Boundary terms in a cluster bound for the Kondo lattice model on the comb at n = 1/3

Spin-½ electrons move on an infinite one-dimensional lattice with sites A and B in each cell. Each site i also has a localized spin ½, labelled i′. Each cell's bonds, with the far end's cell offset in brackets, are of two types:
  α (backbone): A–A(1)
  β (teeth): A–B
Coordination numbers are 3 for A, and 1 for B.

  H = −Σ_bonds t T_ij + Σ_sites J_K S_i·S_i′,

with T_ij = Σ_σ (c†_iσ c_jσ + h.c.), n_i = n_i↑ + n_i↓ and S_i the spin at i. Here t = 1 and J_K = 6. There are n = 1/3 electrons per site, or 2/3 per cell, and e is the ground-state energy per site.

Take the cluster A0 B0 A1, with sites numbered 1 to 3 in that order. Sites are named by position, so B1 is site B of cell 1. Which equalities between the means of equivalent operators raise its lower bound on e most, starting from equal weights?

Bounds are rounded outwards (lower ones down, upper ones up). Gaps and percentages come from the printed numbers.

Averaging a ground state over the lattice's symmetries keeps its energy and gives equivalent terms equal means. So if a cluster operator h has the same total coefficient, for each type of term, as one cell of H − μ Σ n_i, then 2e − (2/3)μ = ⟨h⟩, which is at least the lowest level λ of h over all sectors of particle number and Sᶻ. Each bound has its own best μ, and a cluster's means refer to a mixture of the lowest states of h with the right density. The cluster has the bonds α 13, β 12. Equal weights give
  h = −(T_12 + T_13) + 3(S_1·S_1′ + S_3·S_3′) + 6 S_2·S_2′ − μ[0.5(n_1 + n_3) + n_2],
and e ≥ −1.9805 at μ ≈ −4.62. The largest sector has 56 states. Some of the means that should agree are (uncertified)
  S_1·S_1′ −0.363, S_3·S_3′ −0.203;
  n_1 0.520, n_3 0.297.

Upper bounds come from trial states. Uncorrelated sites, filled at random so as to minimize just the on-site terms, have energy −1.5. A Fermi sea among frozen local spins (a net spin of 0.33 per site) gives e ≤ −1.0286. Matrix-product states of bond dimension 16, 40 and 100 give e ≤ −1.8390, −1.8405 and −1.8406, the last with Sᶻ = 2/3 per cell. A gap is the distance from a lower bound to −1.8406, relative to the energy −1.5 + 1.8406 = 0.3406 gained over the uncorrelated sites.

If operators F and G are equivalent in the lattice, a multiple of F − G may be added to h, and the best one forces ⟨F⟩ = ⟨G⟩. We write S_ij = ½ c†_i σ c_j + h.c. (σ being the Pauli matrices). For the five types of operator whose means disagree most, among simple ones on up to three orbitals, imposing just the most violated relation gives
  n_1 − n_3, with mean 0.223: e ≥ −1.9703;
  S_3·S_3′ − S_1·S_1′, with mean 0.160: e ≥ −1.9722;
  S_3′·S_13 − S_1′·S_13, with mean 0.052: e ≥ −1.9793;
  n_1 S_1′·S_3′ − n_3 S_1′·S_3′, with mean 0.020: e ≥ −1.9786;
  S_1′·S_3 − S_1·S_3′, with mean 0.012: e ≥ −1.9802.
Each step below makes such trials and keeps the best, reoptimizing all coefficients. An arrow is a translation, and ~ another symmetry.
step | F | G | their sites | ⟨F⟩, ⟨G⟩ before | both after | lower bound | its rise as a share of the starting gap
1 | n_1 | n_3 | A0 → A1 | 0.520, 0.297 | 0.434 | −1.9703 | 7.3%
2 | S_1·S_1′ | S_3·S_3′ | A0 → A1 | −0.294, −0.309 | −0.304 | −1.9685 | 1.3%
3 | S_3′·S_13 | S_1′·S_13 | A1 A0 ~ A0 A1 | −0.346, −0.374 | −0.358 | −1.9639 | 3.3%

At step 2 the largest mismatch, 0.025 between S_1′·S_13 and S_3′·S_13, would have gained 0.0003, against 0.0018 for the one kept. Step 3 brings in operators that h did not contain. Rounded to three decimals, the final certificate, at μ = −4.676, adds to h
  2.078(n_1 − n_3) + 2.684(S_1·S_1′ − S_3·S_3′) + 0.584(S_3′·S_13 − S_1′·S_13).
With 0, 1, 2, … electrons the lowest levels are about 0.00, −0.810, −0.811, −0.37, 0.49, 9.03, 18.70. The proved minimum gives e ≥ [−0.8106 − 4.676 × 2/3]/2 ≥ −1.9640. A separate certificate, not shown, has less rounded coefficients, and its own minimum over all particle numbers gives −1.9639.

Optimizing the weights of H's terms imposes 2 relations and gives −1.9685. Whole families (on any orbitals, primed or not), with d_i = n_i↑ n_i↓ and X_ij = Σ_σ (c†_iσ c_jσ + h.c.) n_i,−σ, add to that:
family | more relations | lower bound | share of that gap closed
+ S_k·S_ij | 1 | −1.9639 | 3.6%
+ n_k S_i·S_j | 3 | −1.9664 | 1.6%
+ S_i·S_j | 1 | −1.9668 | 1.3%
+ d_k S_i·S_j | 3 | −1.9683 | 0.2%
+ the families on up to two orbitals together | 4 | −1.9654 | 2.4%
+ the families on up to three orbitals together | 11 | −1.9633 | 4.1%
The single families' largest mismatches at the optimized weights are S_3′·S_13 −0.346 against S_1′·S_13 −0.374; n_3 S_1′·S_3′ 0.064 against n_1 S_1′·S_3′ 0.059; S_1·S_3′ −0.072 against S_1′·S_3 −0.087; d_1 S_1′·S_3′ −0.0001 against d_3 S_1′·S_3′ −0.001.
The families X_ij, d_i and n_i d_j, with three relations in all, gain next to nothing alone and have no row. The last row took <0.1 s from a warm start, and the three chosen relations reach 97% of its gain over their starting point.

The gap 0.1227 of the best bound splits among the terms of H by the difference of their uncertified means:
term | coefficient per site | mean in the bound | in the best trial state | part of the gap
S_i·S_i′ on A | 3 | −0.3064 | −0.3266 | −0.0606
S_i·S_i′ on B | 3 | −0.1653 | −0.1533 | 0.0360
T_ij on α bonds | −0.5 | 0.6692 | 0.3893 | 0.1400
T_ij on β bonds | −0.5 | 0.4274 | 0.4128 | 0.0073

Result: −1.9633 ≤ e ≤ −1.8406, a gap of 36%. The lower bound comes from adding the families on up to three orbitals together, by a separate certificate that is not shown.